Quantum free energy of a triple well at T = 1

With ħ and Boltzmann's constant 1, H = p²/2 + V on the whole line, and V = (1/2)x⁶ − 2x⁴ + 2x². Bound F = −T ln Z, where Z = tr e^(−H/T).

Bounds are rounded outwards (lower ones down, upper ones up), and the gaps between them come from the printed numbers, unless stated otherwise.

Take a Gaussian state centred at 0 with variances 4/9 in x and 6/5 in p. By Wick, ⟨x⁶⟩ = 320/243, ⟨x⁴⟩ = 16/27 and ⟨x²⟩ = 4/9, so ⟨H⟩ = 3/5 + 160/243 − 32/27 + 8/9 = 1169/1215. The variances' product is (n + ½)² = 8/15, and that Bose occupation n gives the entropy S = (n + 1)ln(n + 1) − n ln n ≈ 0.5932. Any state has ⟨H⟩ − TS ≥ F (Gibbs–Bogoliubov), so F ≤ 0.3690.

Oscillator states |n⟩ of frequency 3/2 have ⟨H⟩ = (10/27)n³ − (7/9)n² + (161/108)n + 47/72, whose lowest values are 0.653, 1.736, 3.486, 8.125, 17.875. By Peierls's inequality their Boltzmann factors sum to at most Z, so all those with n ≤ 39 together give F ≤ 0.3179.

From below, V = (35/128)x² − 289/512 + P with P = ((1/2)x² + 1/8)(x² − 17/8)² ≥ 0. Dropping P lowers every level, and leaves a harmonic well with floor −289/512 and ω² = 35/64. The floor plus T ln(2 sinh(ω/2T)), about −0.5645 − 0.2791, gives F ≥ −0.8436.

Golden–Thompson, tr e^(A+B) ≤ tr e^A e^B, puts F above its classical value: Z ≤ √(T/2π) ∫e^(−V/T). The first factor is 0.39894, and interval arithmetic puts the integral at most 2.6055, so F ≥ −0.0387. Keeping ω²x²/2 with the kinetic energy, for ω = 1, Mehler's kernel gives Z ≤ √(ω/(2π sinh(ω/T))) ∫exp((κx² − V)/T) with κ = ω²/2 − Tω tanh(ω/2T) ≈ 0.03788. The first factor is 0.3680, and with κ unrounded the integral is at most 2.7064, so F ≥ 0.0040.

Jensen's inequality for paths about their centroid (Feynman–Hibbs) smears V with variance 1/(12T) = 1/12 into (1/2)x⁶ − (11/8)x⁴ + (37/32)x² + 149/1152. The same formula then bounds Z from below, with an integral of at least 2.0676, so F ≤ 0.1926. Binding paths to their centroid with frequency ω = 2 (Feynman–Kleinert) cuts the variance to v = (T/ω²)(u coth u − 1) ≈ 0.07826, where u = ω/2T, and adds T ln(sinh u/u) − ω²v/2 ≈ 0.00492. The potential is then about 0.5x⁶ − 1.413x⁴ + 1.199x² + 0.1283. Unrounded, it gives an integral of at least 2.08143, so F ≤ 0.1859.

Another split, picked for its gap in a larger basis, is V = (7/2)x² − 9 + P with P = ((1/2)x² + 1)(x² − 3)². Now keep P, and let Π project on the harmonic well's lowest states. The levels of ΠHΠ bound F from above. Replacing P by the smaller PΠ(ΠPΠ)⁻¹ΠP (Bazley–Fox) bounds it from below, and changes only finitely many harmonic levels, so the rest sum exactly. Gaps are relative to the estimated mean energy above V's minimum, Δ ≈ 1.02.
states | F ≥ | F ≤ | gap/Δ | time
2 | −2.638 | 0.679 | 325% | <0.01 s
4 | −0.049 | 0.324 | 37% | <0.01 s
6 | 0.130 | 0.188 | 5.7% | <0.01 s
8 | 0.148 | 0.179 | 3.0% | <0.01 s
12 | 0.1562 | 0.1593 | 0.30% | <0.01 s
16 | 0.15683 | 0.15718 | 0.034% | <0.01 s
24 | 0.156947 | 0.156960 | 0.0013% | <0.01 s
32 | 0.1569500 | 0.1569506 | 5.9×10⁻⁵% | <0.01 s
With 12 states the first levels lie in [0.576, 0.578], [1.504, 1.507], [2.77, 2.79], [4.83, 4.85], [7.26, 7.40]. With the first split, 12 states would leave an unrounded gap of 15% of Δ. That split's harmonic bound beats the first row's lower bound.

These are the bounds on F over a range of temperatures, with each simple method's parameters chosen anew.
T | harmonic: F ≥ | classical: F ≥ | Mehler: F ≥ | 32 states | Gaussian: F ≤ | Peierls: F ≤ | Hibbs: F ≤ | Kleinert: F ≤
4 | −6.321 | −4.028 | −3.992 | [−3.898, −3.897] | −3.019 | −3.439 | −3.892 | −3.893
2 | −2.419 | −1.095 | −1.056 | [−0.932, −0.931] | −0.481 | −0.655 | −0.916 | −0.919
1 | −0.844 | −0.039 | 0.004 | [0.156, 0.157] | 0.369 | 0.318 | 0.193 | 0.186
1/2 | −0.234 | 0.278 | 0.320 | [0.498, 0.499] | 0.596 | 0.589 | 0.557 | 0.544
1/4 | −0.019 | 0.314 | 0.358 | [0.570, 0.571] | 0.633 | 0.631 | 0.679 | 0.621